Raising a lower bound a few operators at a time: 6 electrons in 5 orbitals of Co(CH₃)H₃⁻ with its Co–H8 bond stretched to 1.80 Å

Co(CH₃)H₃⁻, tetrahedral at the metal, with its Co–H8 bond stretched from 1.55 to 1.80 Å. Bond lengths in Å: Co–C 2.01; Co–H6 1.55. We keep 6 electrons in 5 localized RHF/def2-SVP orbitals, and freeze the other 34. Filled in the mean field: 1 = σ(Co–C), 2 = σ(Co–H6), 3 = σ(Co–H8). Empty: 4 = d(Co), 5 = σ*(Co–H8).

Let a_p and b_p remove an up and a down electron from orbital p, and E_pq = a_p†a_q + b_p†b_q. Then H = Σ h_pq E_pq + ½ Σ (pq|rs) (E_pq E_rs − δ_qr E_ps) is defined by these rounded integrals, with h_pq = h_qp and (pq|rs) = (qp|rs) = (rs|pq). Any others are set to zero. That can drop small repulsion integrals, apart from their mean field, which we add to h. With that and the rounding, this H is only a model of the active space. Energies are in millihartree.
h11 = −1744, h22 = −1719, h33 = −1596, h44 = −1738, h55 = −983, h12 = −48, h13 = 13, h14 = 112, h15 = −5, h23 = −33, h24 = −7, h25 = 28, h34 = −122, h35 = −7, h45 = −96
(11|11) = 561, (11|22) = 238, (11|33) = 225, (11|44) = 390, (11|55) = 273, (22|22) = 543, (22|33) = 225, (22|44) = 371, (22|55) = 301, (33|33) = 515, (33|44) = 342, (33|55) = 304, (44|44) = 769, (44|55) = 331, (55|55) = 295
(13|13) = 3, (14|14) = 62, (15|15) = 19, (24|24) = 7, (25|25) = 35, (34|34) = 46, (35|35) = 47, (45|45) = 17
(11|12) = 5, (11|13) = −5, (11|14) = 45, (11|15) = −43, (11|25) = 11, (11|34) = 40, (11|35) = 21, (11|45) = −18, (22|13) = −9, (22|14) = −45, (22|15) = 13, (22|24) = 7, (22|25) = −72, (22|34) = 41, (22|35) = 22, (22|45) = 6, (33|14) = −37, (33|15) = 12, (33|25) = 12, (33|34) = −32, (33|35) = −75, (33|45) = 43, (44|12) = 8, (44|13) = −29, (44|14) = −127, (44|15) = 3, (44|23) = 6, (44|25) = 14, (44|34) = 125, (44|35) = 30, (44|45) = 44, (55|13) = −4, (55|14) = −21, (55|15) = 5, (55|25) = −12, (55|34) = 10, (55|35) = −12, (55|45) = 12
(12|25) = 3, (13|14) = 7, (13|34) = −7, (14|15) = −22, (14|34) = −30, (14|35) = −6, (14|45) = −20, (15|45) = 8, (23|25) = 3, (24|25) = −4, (25|45) = 4, (34|35) = 31, (34|45) = 4, (35|45) = −12

E₀ is the lowest energy of this finite-basis H for 6 electrons with total spin 0. ⟨H⟩ is linear in the moments γ_pq = ⟨E_pq⟩ and Γ(pq|rs) = ⟨E_pq E_rs⟩ − δ_qr γ_ps, the spin-free one- and two-electron reduced density matrices (RDMs). As H is real, we can take the state to be real, with γ_pq = γ_qp and Γ(pq|rs) = Γ(rs|pq) = Γ(qp|sr). Minimizing ⟨H⟩ over all values of the moments that meet a chosen set of necessary conditions is a semidefinite program, and gives a lower bound (the variational 2-RDM method, or bootstrap).

Our operators are the excitations E_pq, the triplet excitations M_pq = √6 b_p†a_q, the singlet pairs S_pq = b_q a_p + b_p a_q, the triplet pairs T_pq = √6 a_q a_p, the hole pairs S† and T†, and c_p = √2 a_p and c†. The square roots only clear fractions. Averaging a state over all directions of its spin leaves γ and Γ unchanged, so we always do so, for trial states too. Then γ and Γ determine the averages of our operators' products. Normal ordering gives
⟨E_pq†E_rs⟩ = δ_pr γ_qs + Γ(qp|rs)
⟨S_pq†S_rs⟩ = Γ(pr|qs) + Γ(ps|qr)
⟨T_pq†T_rs⟩ = Γ(pr|qs) − Γ(ps|qr)
For holes, add 2δ_pq w_rs + 2δ_rs w_pq − δ_ps w_rq − δ_rq w_ps to each Γ(pq|rs), where w = δ − γ.

The N-representability conditions that we impose are:
- Sum rules, two for the number of electrons and one for the total spin: Σ γ_pp = 6, Σ_r Γ(pq|rr) = 5γ_pq and Σ_r Γ(pr|rq) = −γ_pq.
- Box bounds: 0 ≤ γ_pp ≤ 2, 0 ≤ Γ(pp|qq) ≤ 4, and any other γ is within ±1 and Γ within ±2.
- ⟨A†A⟩ ≥ 0 for each single operator A above.
- The square O†O has ⟨O†O⟩ ≥ 0 for every real combination O of the operators in a chosen basis, so that their moment matrix ⟨A†B⟩ is positive semidefinite. It has a block for each type of operator, and the constant 1 counts as type E. Complete blocks give the P (S, T), Q (S†, T†) and G (E, M) conditions.

This H is small enough to diagonalize, so we do that first. To make a trial state, we take the main kets of the exact lowest state, and optimize and round their amplitudes. This trial state, which we don't normalize, gives an upper bound. In its kets, pq creates the singlet pair a_p†b_q† + a_q†b_p†, and pp creates a_p†b_p†.
ψ = 500|11 22 33⟩ − 35|22 33 44⟩ − 32|11 22 44⟩ + 27|11 22 34⟩ − 27|13 22 44⟩ − 21|14 22 33⟩ − 20|11 22 45⟩ − 19|11 22 55⟩ − 11|11 33 55⟩ + 10|22 33 45⟩ − 5|22 33 55⟩ + 3|11 22 35⟩ − 3|11 33 44⟩ − 3|13 22 45⟩ + 2|15 22 44⟩ + 2|22 44 55⟩ + |11 33 45⟩ + |22 35 44⟩
Its energy is U ≈ −5769.604, and its correlation energy, counted from its first ket, is 16.6. The orbitals hold 1.98, 2.00, 1.97, 0.04 and 0.01 electrons. By the gap we mean U minus the lower bound, and by a gain or loss a rise or fall of the lower bound. We also solve with complete blocks beforehand, and use that bound and E₀ to judge our progress and decide when to stop.

We start from 25 operators, and add 30 by a quick search that, after each solve, takes the candidate with the highest estimated gain per operator. That gives this basis:
Complete blocks: S, T
Block M: all but M14, M21, M31, M42, M52, M54 and M55
Block S†: all but S12†, S13†, S23†, S24† and S35†
Block T†: T12†, T24†
The bound is then −5776.96.

At each step we look for single operators or small groups that would rule out the current minimizer, and shortlist them, mainly by cheap estimates that use ψ. We try each candidate by solving again, and keep the one that raises the bound most per operator. Those that we show or work through are picked afterwards: the winner, and a sample that favours large gains and violations. Choices are made before rounding, and ties or very near ties are broken arbitrarily. Gains, losses and computed bounds follow from the rounded gaps, so a very small gain or loss shows as zero. Moments, matrix entries, weights and other diagnostics are each rounded from unrounded values, so they can disagree in the last digits, or show as zero when small. Numbers are computed in floating point unless they are called proved. Proved bounds are rounded outwards, and the windows between them come from the printed numbers, as do percentages. By the minimizer we mean the optimal moments, taken near their analytic centre if they aren't unique.

In tables, O combines the new operators, and perhaps some already in the basis, so that its square has a negative average at the minimizer.

Steps 1 to 8, showing only what we keep:
step | gap | add | O | ⟨O†O⟩ | in ψ | gain
1 | 7.36 | M14 | M23 − 0.9 M14 | −0.12 | 0.042 | 1.57
2 | 5.79 | S35† | S35† + 0.9 S15† + 0.9 S25† − 0.3 S33† | −0.023 | 0.0060 | 0.90
3 | 4.89 | M31 | M12 − M31 | −3.0 | 0.13 | 0.47
4 | 4.42 | M21 | M21 + 0.6 M11 + 0.6 M34 | −0.084 | 0.022 | 0.24
5 | 4.18 | E35, E41, E53 | E35 − 0.1 E41 + 0.05 E53 | −0.021 | 0.021 | 0.61
6 | 3.57 | E43 | E35 − 0.07 E41 + 0.05 E43 + 0.05 E53 | −0.0042 | 0.0090 | 0.36
7 | 3.21 | S13† | S13† + 0.9 S22† − 0.06 S44† + 0.06 S55† | −0.019 | 0.0075 | 0.32
8 | 2.889 | E15 | E15 + 0.8 E35 − 0.07 E41 + 0.07 E43 | −0.0067 | 0.010 | 0.335

The dual solution is a certificate: it writes ⟨H⟩ as the bound plus nonnegative terms, such as weighted squares. A term's slack is its value in ψ, so the slacks add up to the gap and show where the bound, or ψ, falls short. In a tight certificate, an operator's square can therefore have a large weight only if the operator nearly annihilates ψ. A certificate's split into squares isn't unique, so squares that we quote in different places can come from different splits.

Step 9. The gap is 2.554. We try 39 candidates.
Slack in each block or other part of the certificate, leaving out any that rounds to zero: single operators 0.06, E 0.29, M 0.84, S 0.37, S† 0.74, T 0.21, T† 0.04.
Terms with most slack, taking at most one from each block: the square of S22† + 0.6 S11† + 0.26 S14† − 0.22 S25† + … with weight 101 has 0.5; the square of M45 − 0.69 M11 − 0.56 M44 + 0.35 M13 + … with weight 33 has 0.30.
The off-diagonal moments that lower the minimizer's energy most, relative to ψ, are Γ(25|25) = −0.09 (−0.04 in ψ; coefficient 35 in ⟨H⟩, counting every term with this moment), γ34 = 0.099 (0.093 in ψ; coefficient −244 in ⟨H⟩), Γ(33|35) = 0.017 (0.011 in ψ; coefficient −150 in ⟨H⟩) and Γ(14|35) = 0.08 (0.01 in ψ; coefficient −12 in ⟨H⟩).
As a check, we then solve for each operator not yet in block E, with these gains: the constant → 0.016; E11 → 0.022; E12 → 0.015; E13 → 0.063; E14 → 0.139; E21 → 0.003; E22 → 0.021; E23 → 0.002; E24 → 0.001; E25 → 0.014; E31 → 0.060; E32 → 0.000; E33 → 0.022; E34 → 0.048; E42 → 0.000; E44 → 0.129; E45 → 0.015; E51 → 0.060; E52 → 0.000; E54 → 0.002; E55 → 0.000.
And for each not yet in block M: M42 → 0.015; M52 → 0.141; M54 → 0.120; M55 → 0.000.
And for each not yet in block S†: S12† → 0.052; S23† → 0.034; S24† → 0.030.
And for each not yet in block T†: T13† → 0.000; T14† → 0.015; T15† → 0.012; T23† → 0.000; T25† → 0.002; T34† → 0.000; T35† → 0.009; T45† → 0.000.
The best of these is also the best of our candidates. We keep M52, which moves an electron from σ(Co–H6) to σ*(Co–H8) and flips its spin. To see why M25 and M52 go together, note that M25|11 33 55⟩ = −M52|11 22 33⟩. These kets have amplitudes −11 and 500 in ψ, so they cancel in M25 − 0.022 M52. Its square averages to 0.00010 in ψ, against 0.0028 for M25 alone.

Step 10. The gap is 2.413. We try 38 candidates, and show 9.
The minimizer has γ44 = 0.046 (0.042 in ψ). For A = T14† and B = T24†,
⟨A†A⟩ = 6 − 3γ11 − 3γ44 + Γ(11|44) − Γ(14|41) = 0
⟨A†B⟩ = −3γ12 + Γ(12|44) − Γ(14|42) = −0.0039, ⟨B†B⟩ = 6 − 3γ22 − 3γ44 + Γ(22|44) − Γ(24|42) = 0.000
So O = A + B has ⟨O†O⟩ = −0.0078, against 0.0060 in ψ.
Adding T14† gains 0.011.
Other candidates:
add | O | ⟨O†O⟩ | in ψ | gain
E14 | E35 − 0.6 E14 − 0.08 E41 + 0.07 E43 + 0.07 E53 | −0.0036 | 0.0083 | 0.096
E14, E33, E44 | E14 − E15 − 0.2 E44 + 0.1 E41 − 0.07 E43 + 0.05 E33 | −0.0042 | 0.0047 | 0.285
E14, E33, E51 | E14 − 0.9 E15 + 0.1 E41 − 0.08 E43 − 0.05 E51 + 0.04 E33 | −0.0063 | 0.0037 | 0.298
E33 | E35 + 0.5 E15 − 0.05 E41 + 0.05 E43 + 0.05 E53 − 0.01 E33 | −0.00054 | 0.0033 | 0.032
E34 | E35 + 0.6 E15 + 0.3 E34 − 0.07 E41 + 0.07 E43 + 0.07 E53 | −0.0018 | 0.0063 | 0.039
M54 | M45 + 0.5 M22 − 0.5 M24 + 0.3 M54 − 0.2 M34 | −0.0061 | 0.010 | 0.124
S12† | S12† − S14† + 0.04 S44† | −0.0062 | 0.0011 | 0.049
S24† | S25† − 0.5 S24† − 0.3 S14† − 0.2 S11† | −0.0012 | 0.00044 | 0.028
We keep M54, which moves an electron from d(Co) to σ*(Co–H8) and flips its spin. Since M54 takes an electron from the nearly empty d(Co), it nearly annihilates ψ, and its square averages to only 0.11 there. The new certificate has M54 in the square of M45 + 0.9 M22 + 0.24 M11 + 0.22 M54 − 0.19 M14 + …, with weight 27, and its cross terms with M54 supply 4.5 of the coefficient 6 of Γ(15|44) in ⟨H⟩.

Step 11. The gap is 2.289. We try 38 candidates, and show 10.
The minimizer has γ44 = 0.046 (0.042 in ψ) and Γ(13|42) = 0.0017 (0.0000 in ψ; coefficient 0 in ⟨H⟩). For A = S14†, B = S23†, C = S15† and D = S44†,
⟨A†A⟩ = 2 − γ11 − γ44 + Γ(11|44) + Γ(14|41) = 0.0079
⟨A†B⟩ = Γ(12|43) + Γ(13|42) = 0.00099, ⟨B†B⟩ = 2 − γ22 − γ33 + Γ(22|33) + Γ(23|32) = 0.0013
⟨A†C⟩ = −γ45 + Γ(11|45) + Γ(14|51) = 0.0025, ⟨B†C⟩ = Γ(12|53) + Γ(13|52) = −0.0031, ⟨C†C⟩ = 2 − γ11 − γ55 + Γ(11|55) + Γ(15|51) = 0.017
⟨A†D⟩ = −2γ14 + 2Γ(14|44) = 0.169, ⟨B†D⟩ = 2Γ(24|34) = 0.000, ⟨C†D⟩ = 2Γ(14|54) = 0.004, ⟨D†D⟩ = 4 − 4γ44 + 2Γ(44|44) = 3.88
So O = A − 0.8B − 0.3C − 0.04D has ⟨O†O⟩ = −0.0015, against 0.0014 in ψ.
Adding S23† gains 0.016.
Other candidates:
add | O | ⟨O†O⟩ | in ψ | gain
1 | E35 + 0.4 E15 − 0.05 E41 + 0.05 E43 + 0.05 E53 − 0.02 | −0.00040 | 0.0035 | 0.024
E14 | E35 − 0.7 E14 + 0.6 E15 − 0.1 E41 + 0.1 E43 + 0.1 E53 | −0.0066 | 0.017 | 0.089
E14, E22, E44 | E14 − E35 − 0.2 E44 + 0.1 E41 − 0.1 E43 + 0.06 E22 | −0.0035 | 0.0071 | 0.280
E33 | E35 + 0.4 E15 − 0.05 E41 + 0.05 E43 + 0.05 E53 − 0.01 E33 | −0.00051 | 0.0035 | 0.031
E44 | E35 + 0.6 E15 + 0.2 E44 − 0.05 E41 + 0.05 E53 + 0.04 E43 | −0.0022 | 0.0051 | 0.091
M42 | M25 − 0.2 M22 + 0.2 M23 + 0.12 M15 − 0.038 M52 + 0.01 M42 | −0.000084 | 0.0023 | 0.015
S12† | S12† − 0.6 S13† − 0.6 S34† | −0.0036 | 0.0020 | 0.037
T14† | T14† − 0.8 T12† | −0.010 | 0.0031 | 0.008
T14†, T34†, T35† | T12† + 0.9 T34† − 0.8 T14† + 0.3 T35† | −0.029 | 0.011 | 0.047
We keep E14, E22 and E44. The new certificate has E22 in the square of E35 − 0.51 E14 + 0.42 E15 − 0.03 E22 + …, with weight 40.

Step 12. The gap is 2.009. We try 30 candidates, and show 9.
(a) The minimizer has Γ(24|33) = −0.022 (0.000 in ψ; coefficient 0 in ⟨H⟩) and Γ(23|34) = 0.014 (0.000 in ψ; coefficient 0 in ⟨H⟩). For A = T23†, B = T14† and C = T34†,
⟨A†A⟩ = 6 − 3γ22 − 3γ33 + Γ(22|33) − Γ(23|32) = 0.004
⟨A†B⟩ = Γ(12|43) − Γ(13|42) = −0.010, ⟨B†B⟩ = 6 − 3γ11 − 3γ44 + Γ(11|44) − Γ(14|41) = 0
⟨A†C⟩ = 3γ24 + Γ(23|34) − Γ(24|33) = 0.014, ⟨B†C⟩ = −3γ13 + Γ(13|44) − Γ(14|43) = 0.006, ⟨C†C⟩ = 6 − 3γ33 − 3γ44 + Γ(33|44) − Γ(34|43) = 0.012
So O = A + 0.9B − 0.7C has ⟨O†O⟩ = −0.035, against 0.012 in ψ.
Adding T14†, T23† and T34† gains 0.086, and separately they gain 0.022, 0.000 and 0.002.
(b) The minimizer has Γ(45|54) = −0.004 (0.004 in ψ; coefficient 17 in ⟨H⟩) and Γ(13|54) = 0.017 (0.011 in ψ; coefficient 0 in ⟨H⟩). For A = E45 and B = E13,
⟨A†A⟩ = γ55 + Γ(45|54) = 0.0069
⟨A†B⟩ = Γ(13|54) = 0.0167, ⟨B†B⟩ = γ33 + Γ(13|31) = 0.023
So O = A − 0.6B has ⟨O†O⟩ = −0.0049, against 0.0079 in ψ.
Adding E13 and E45 gains 0.228, and separately they gain 0.001 and 0.000.
Gains from other candidates: E13, E45 and E54 → 0.332; E34 → 0.046; E51 → 0.100; M42 → 0.009; S24† → 0.037; T14† → 0.022; T15† and T34† → 0.027.
We keep E13 and E45. Since E13 puts an electron into the nearly full σ(Co–C), it nearly annihilates ψ, and its square averages to only 0.026 there. The new certificate has E13 in the square of E45 − 0.84 E13 + 0.25 E44 − 0.21 E14 + …, with weight 33, and its cross terms with E13 supply 12 of the coefficient 14 of Γ(13|41) in ⟨H⟩.

Step 13. The gap is 1.781. We try 30 candidates, and show 10.
Terms with most slack: the square of M45 − 0.3 M44 − 0.19 M15 + 0.16 M54 + … with weight 46 has 0.28; the square of S22† + 0.92 S11† + 0.4 S13† + 0.36 S14† + … with weight 69 has 0.28; the square of E45 − 0.84 E13 + 0.26 E44 − 0.24 E14 + … with weight 33 has 0.21.
(a) The minimizer has γ44 = 0.046 (0.042 in ψ) and Γ(12|44) = −0.0026 (0.0000 in ψ; coefficient 16 in ⟨H⟩). For A = S14†, B = S24† and C = S44†,
⟨A†A⟩ = 2 − γ11 − γ44 + Γ(11|44) + Γ(14|41) = 0.0082
⟨A†B⟩ = −γ12 + Γ(12|44) + Γ(14|42) = −0.00182, ⟨B†B⟩ = 2 − γ22 − γ44 + Γ(22|44) + Γ(24|42) = 0.0044
⟨A†C⟩ = −2γ14 + 2Γ(14|44) = 0.166, ⟨B†C⟩ = −2γ24 + 2Γ(24|44) = 0.025, ⟨C†C⟩ = 4 − 4γ44 + 2Γ(44|44) = 3.88
So O = A + 0.6B − 0.05C has ⟨O†O⟩ = −0.00080, against 0.0017 in ψ.
Adding S24† gains 0.036.
(b) The minimizer has Γ(45|54) = −0.001 (0.004 in ψ; coefficient 17 in ⟨H⟩) and Γ(13|54) = 0.0127 (0.0114 in ψ; coefficient 0 in ⟨H⟩). For A = E45, B = E13, C = E54 and D = E44,
⟨A†A⟩ = γ55 + Γ(45|54) = 0.0091
⟨A†B⟩ = Γ(13|54) = 0.01275, ⟨B†B⟩ = γ33 + Γ(13|31) = 0.0246
⟨A†C⟩ = Γ(45|45) = 0.0056, ⟨B†C⟩ = Γ(13|45) = −0.0059, ⟨C†C⟩ = γ44 + Γ(45|54) = 0.045
⟨A†D⟩ = γ45 + Γ(44|45) = 0.0092, ⟨B†D⟩ = Γ(13|44) = 0.0320, ⟨C†D⟩ = Γ(44|45) = 0.003, ⟨D†D⟩ = γ44 + Γ(44|44) = 0.076
So O = A − 0.9B − 0.25C + 0.2D has ⟨O†O⟩ = −0.0017, against 0.0061 in ψ.
Adding E54 gains 0.104.
Gains from other candidates: the constant → 0.020; E25 → 0.020; E51 → 0.100; E55 → 0.098; M42 → 0.019; S23† → 0.017; T14† → 0.024; T45† → 0.000.
We keep E54, which moves an electron from d(Co) to σ*(Co–H8).

Step 14. The gap is 1.677. We try 32 candidates, and show 7.
Slack by part: single operators 0.06, E 0.26, M 0.59, S 0.23, S† 0.41, T 0.12, T† 0.01.
Off the diagonal, the energy is lowered most by Γ(25|25) = −0.072 (−0.043 in ψ; coefficient 35 in ⟨H⟩), Γ(14|15) = 0.054 (0.039 in ψ; coefficient −44 in ⟨H⟩), γ34 = 0.0949 (0.0932 in ψ; coefficient −244 in ⟨H⟩) and Γ(34|35) = −0.084 (−0.077 in ψ; coefficient 62 in ⟨H⟩).
The minimizer has Γ(13|24) = 0.006 (0.000 in ψ; coefficient 0 in ⟨H⟩) and Γ(11|23) = 0.004 (0.000 in ψ; coefficient 0 in ⟨H⟩). For A = S12†, B = S13† and C = S34†,
⟨A†A⟩ = 2 − γ11 − γ22 + Γ(11|22) + Γ(12|21) = 0.0007
⟨A†B⟩ = −γ23 + Γ(11|23) + Γ(12|31) = 0.0032, ⟨B†B⟩ = 2 − γ11 − γ33 + Γ(11|33) + Γ(13|31) = 0.013
⟨A†C⟩ = Γ(13|24) + Γ(14|23) = 0.0032, ⟨B†C⟩ = −γ14 + Γ(13|34) + Γ(14|33) = −0.0130, ⟨C†C⟩ = 2 − γ33 − γ44 + Γ(33|44) + Γ(34|43) = 0.018
So O = A − 0.7B − 0.6C has ⟨O†O⟩ = −0.0057, against 0.0021 in ψ.
Adding S12† gains 0.034.
Other candidates:
add | O | ⟨O†O⟩ | in ψ | gain
E24 | E45 − 0.9 E13 + 0.4 E24 − 0.4 E35 − 0.3 E54 + 0.2 E44 | −0.00050 | 0.0050 | 0.006
E25 | E25 − 0.7 E14 − 0.1 E41 + 0.06 E43 − 0.03 E22 | −0.0064 | 0.0073 | 0.021
E31 | E45 − 0.6 E13 + 0.4 E31 − 0.3 E35 − 0.3 E54 + 0.03 E41 | −0.0021 | 0.0032 | 0.053
E51 | E15 + 0.2 E13 − 0.13 E14 + 0.07 E54 − 0.04 E41 + 0.02 E51 | −0.00025 | 0.0011 | 0.106
M42 | M25 + 0.2 M15 − 0.035 M52 + 0.01 M42 + 0.004 M43 | −0.00029 | 0.0017 | 0.021
S24† | S14† + 0.7 S24† − 0.05 S44† | −0.0018 | 0.0018 | 0.033
We keep E51, which moves an electron from σ(Co–C) to σ*(Co–H8).

Step 15. The gap is 1.571. We try 28 candidates, and show 9.
add | O | ⟨O†O⟩ | in ψ | gain
E24 | E35 − 0.6 E15 − 0.5 E24 + 0.04 E43 + 0.04 E53 − 0.01 E22 | −0.00058 | 0.00042 | 0.007
E25 | E25 − 0.7 E14 − 0.07 E41 + 0.06 E43 − 0.03 E22 | −0.0075 | 0.0032 | 0.020
E25, E34, E52 | E25 + 0.4 E34 − 0.04 E41 + 0.04 E43 + 0.04 E52 | −0.0076 | 0.0042 | 0.161
E31 | E45 − 0.6 E13 + 0.4 E31 − 0.3 E35 − 0.3 E54 + 0.03 E41 | −0.0015 | 0.0032 | 0.052
E34 | E15 − 0.7 E35 + 0.5 E34 + 0.2 E45 − 0.04 E41 − 0.02 E22 | −0.00044 | 0.00060 | 0.052
E55 | E13 − E45 − 0.4 E44 + 0.4 E55 + 0.2 E54 − 0.02 E41 | −0.00075 | 0.0063 | 0.055
S12† | S12† − 0.9 S13† + 0.5 S11† + 0.1 S44† | −0.0088 | 0.0015 | 0.032
S23† | S13† − S23† − 0.05 S44† | −0.0032 | 0.00044 | 0.015
T14† | T14† + T24† | −0.012 | 0.0060 | 0.013
We keep E55, which counts the electrons in σ*(Co–H8). The new certificate has E55 in the square of E45 − 0.93 E13 + 0.35 E44 − 0.3 E55 + …, with weight 40.

Step 16. The gap is 1.516. We try 26 candidates, and show 7.
add | O | ⟨O†O⟩ | in ψ | gain
E25 | E25 − 0.7 E14 − 0.06 E41 + 0.06 E43 − 0.03 E22 | −0.0060 | 0.0027 | 0.017
E25, E34, E52 | E25 + 0.4 E34 − 0.04 E41 + 0.04 E43 + 0.04 E52 | −0.0068 | 0.0042 | 0.146
E31 | E45 + 0.7 E15 − 0.5 E13 − 0.4 E35 + 0.3 E31 − 0.3 E54 | −0.00092 | 0.0027 | 0.019
E34 | E15 − 0.7 E35 + 0.5 E34 + 0.2 E45 − 0.04 E41 − 0.02 E22 | −0.00059 | 0.00060 | 0.039
M42 | M25 + 0.2 M15 − 0.06 M33 − 0.035 M52 + 0.01 M42 | −0.00023 | 0.0018 | 0.021
S12† | S12† − S13† + 0.06 S44† | −0.0062 | 0.00053 | 0.030
T14† | T14† + T24† | −0.012 | 0.0060 | 0.011
We keep E25, E34 and E52. Note that E25|11 33 55⟩ = E52|11 22 33⟩. These kets have amplitudes −11 and 500 in ψ, so they cancel in E25 + 0.022 E52. Its square averages to 0.000032 in ψ, against 0.00095 for E25 alone. The new certificate has E52 in the square of E25 + 0.05 E14 − 0.04 E55 + 0.04 E52 + …, with weight 79, and its cross terms with E52 supply 5.6 of the coefficient 35 of Γ(25|25) in ⟨H⟩.

Step 17. The gap is 1.370. We try 27 candidates, and show 10.
(a) The minimizer has Γ(11|23) = 0.004 (0.000 in ψ; coefficient 0 in ⟨H⟩). For A = S12†, B = S13† and C = S44†,
⟨A†A⟩ = 2 − γ11 − γ22 + Γ(11|22) + Γ(12|21) = 0.0006
⟨A†B⟩ = −γ23 + Γ(11|23) + Γ(12|31) = 0.0034, ⟨B†B⟩ = 2 − γ11 − γ33 + Γ(11|33) + Γ(13|31) = 0.0125
⟨A†C⟩ = 2Γ(14|24) = −0.009, ⟨B†C⟩ = 2Γ(14|34) = 0.214, ⟨C†C⟩ = 4 − 4γ44 + 2Γ(44|44) = 3.88
So O = A − B + 0.06C has ⟨O†O⟩ = −0.0065, against 0.00053 in ψ.
Adding S12† gains 0.037.
(b) The minimizer has Γ(45|54) = −0.001 (0.004 in ψ; coefficient 17 in ⟨H⟩) and Γ(11|45) = 0.0214 (0.0181 in ψ; coefficient −36 in ⟨H⟩). For A = E45, B = E11, C = E33 and D = E44,
⟨A†A⟩ = γ55 + Γ(45|54) = 0.0090
⟨A†B⟩ = Γ(11|45) = 0.0214, ⟨B†B⟩ = γ11 + Γ(11|11) = 3.947
⟨A†C⟩ = Γ(33|45) = −0.0060, ⟨B†C⟩ = Γ(11|33) = 3.9051, ⟨C†C⟩ = γ33 + Γ(33|33) = 3.928
⟨A†D⟩ = γ45 + Γ(44|45) = 0.011, ⟨B†D⟩ = Γ(11|44) = 0.052, ⟨C†D⟩ = Γ(33|44) = 0.048, ⟨D†D⟩ = γ44 + Γ(44|44) = 0.08
So O = A − 0.4B + 0.4C − 0.1D has ⟨O†O⟩ = −0.0036, against 0.0034 in ψ.
Adding E11 and E33 gains 0.317, and separately they gain 0.010 and 0.039.
Gains from other candidates: the constant → 0.007; E12 → 0.007; E23 → 0.004; E31 → 0.103; M42 → 0.005; S24† → 0.030; T14† → 0.014; T34†, T35† and T45† → 0.044.
We keep E11 and E33. Note that E33|11 22 33⟩ = E11|11 22 33⟩. So this ket of ψ is annihilated by E33 − E11. Its square averages to 0.066 in ψ, against 3.9 for E33 alone. The new certificate has E11 in the square of E45 − 0.51 E11 + 0.48 E33 − 0.23 E34 + …, with weight 84, and its cross terms with E11 supply 19 of the coefficient 80 of Γ(11|34) in ⟨H⟩.

With 25 operators added, the bound is −5770.657 and the gap is 1.053. We stop here, because little is left to gain in this way.

Gains from completing one block: E → 0.133; M → 0.010; S† → 0.072; T† → 0.071.
Completing every block, which gives all of P, Q and G, would leave a gap of 0.861. Adding the T1 and T2 conditions as well, ⟨O†O + OO†⟩ ≥ 0 for every cubic O, would leave 0.109.

To see which of the first 16 choices still matter, we take each out of the final basis in turn:
operators | gain when added | loss if removed now
M14 | 1.57 | 0.134
S35† | 0.90 | 0.077
M31 | 0.47 | 0.028
M21 | 0.24 | 0.085
E35, E41, E53 | 0.61 | 1.630
E43 | 0.36 | 0.660
S13† | 0.32 | 0.070
E15 | 0.335 | 0.210
M52 | 0.141 | 0.004
M54 | 0.124 | 0.080
E14, E22, E44 | 0.280 | 0.548
E13, E45 | 0.228 | 0.727
E54 | 0.104 | 0.058
E51 | 0.106 | 0.073
E55 | 0.055 | 0.144
E25, E34, E52 | 0.146 | 0.279

The sum-of-squares certificate for the conditions that we chose, rounded to rational numbers and verified in exact arithmetic, proves E₀ ≥ −5770.657. These are some of its main squares:
weight | operator | slack
120 | S11† + 0.4 S14† − 0.14 S15† + 0.06 S44† + … | 0.02
116 | S33† − 0.3 S35† − 0.26 S34† + 0.07 S45† + … | 0.02
69 | M11 + 0.79 M33 + 0.25 M44 + 0.19 M22 + … | 0.08
53 | S44 − 0.47 S14 + 0.38 S34 + 0.34 S35 + … | 0.02
30 | E13 − 0.66 E34 − 0.63 E44 − 0.46 E11 + … | 0.08
26 | M14 − 0.44 M35 − 0.43 M15 − 0.21 M34 + … | 0.02
Note that S11†|22 33 44⟩ = S44†|11 22 33⟩. These kets have amplitudes −35 and 500 in ψ, so they cancel in S11† + 0.07 S44†. Its square averages to 0.0036 in ψ, against 0.023 for S11† alone.

With the trial state, we have proved −5770.657 ≤ E₀ ≤ −5769.603, a window of 1.054, or 6.3% of ψ's correlation energy. Our earlier diagonalization gave E₀ ≈ −5769.711, so the lower bound is off by 0.946 and the upper by 0.108.